Contact wells on a network of wires

(a) A network has the vertices A, B, C, wires of lengths AB = 1, AC = 1 and BC = 2, and one infinite lead at A, one infinite lead at B and one infinite lead at C. A continuous ψ on it has the energy ∫ψ′² − Σgᵢψ(i)², with g = (1/2, 3, 2) at the vertices. Enclose the lowest energy E₀.
(b) As in (a), with g = (1/2, 3, 3).

Bounds are rounded outwards (lower ones down, upper ones up). Gaps and percentages come from the rounded numbers as printed.

(a) At fixed values v on the wells, the least ∫(ψ′² + κ²ψ²) is κv·Mv. A stretch of length L adds coth κL to M's diagonal at both ends and −1/sinh κL between them, and a half-line adds 1. So E₀ ≥ −κ² exactly when κM − diag g ≥ 0, and as no off-diagonal entry is positive it is enough that κ(Mv)ᵢ ≥ gᵢvᵢ for one positive v. Rational e^κ makes M rational.

κ = ln(7/2) gives (coth, 1/sinh) = (53/45, 28/45) for L = 1 and (2417/2385, 392/2385) for L = 2. With v = (1, 1, 1),
  (19/9) ln(7/2) ≥ 1/2, as (Mv)₁ = 151/45 − 28/45 − 28/45 = 19/9
  (1147/477) ln(7/2) ≥ 3, as (Mv)₂ = −28/45 + 2537/795 − 392/2385 = 1147/477
  (1147/477) ln(7/2) ≥ 2, as (Mv)₃ = −28/45 − 392/2385 + 2537/795 = 1147/477
so E₀ ≥ −ln²(7/2) > −1.570.

κ = ln 3 gives (coth, 1/sinh) = (5/4, 3/4) for L = 1 and (41/40, 9/40) for L = 2. With v = (1, 2, 1),
  (5/4) ln 3 ≥ 1/2, as (Mv)₁ = 7/2 − 3/2 − 3/4 = 5/4
  (223/40) ln 3 ≥ 6, as (Mv)₂ = −3/4 + 131/20 − 9/40 = 223/40
  (83/40) ln 3 ≥ 2, as (Mv)₃ = −3/4 − 9/20 + 131/40 = 83/40
so E₀ ≥ −ln²3 > −1.207.

κ = ln(11/4) gives (coth, 1/sinh) = (137/105, 88/105) for L = 1 and (14897/14385, 3872/14385) for L = 2. Then v = (1, 2, 1) has Mv = (23/21, 80174/14385, 9417/4795), and κv·Mv = (23/21 + 160348/14385 + 9417/4795) ln(11/4) < 1/2 + 12 + 2 = Σgv². So E₀ ≤ −ln²(11/4) < −1.023.

So −1.207 ≤ E₀ ≤ −1.023, a gap of 17% of |E₀|. Numerically (uncertified) E₀ ≈ −1.0592. On the same scale the lower bounds −1.570 and −1.207 miss it by 48% and 14%, and the upper by 3.4%.

(b) κ = ln(10/3) gives (coth, 1/sinh) = (109/91, 60/91) for L = 1 and (10081/9919, 1800/9919) for L = 2. With v = (1, 2, 2),
  (69/91) ln(10/3) ≥ 1/2, as (Mv)₁ = 309/91 − 120/91 − 120/91 = 69/91
  (53622/9919) ln(10/3) ≥ 6, as (Mv)₂ = −60/91 + 63762/9919 − 3600/9919 = 53622/9919
  (53622/9919) ln(10/3) ≥ 6, as (Mv)₃ = −60/91 − 3600/9919 + 63762/9919 = 53622/9919
so E₀ ≥ −ln²(10/3) > −1.450.

κ = ln 3 gives (coth, 1/sinh) = (5/4, 3/4) for L = 1 and (41/40, 9/40) for L = 2. Then v = (1, 2, 2) has Mv = (1/2, 107/20, 107/20), and κv·Mv = (1/2 + 107/10 + 107/10) ln 3 < 1/2 + 12 + 12 = Σgv². So E₀ ≤ −ln²3 < −1.206.

So −1.450 ≤ E₀ ≤ −1.206, a gap of 20% of |E₀|. Numerically (uncertified) E₀ ≈ −1.2431. On the same scale the lower bound misses it by 17%, and the upper by 3.0%.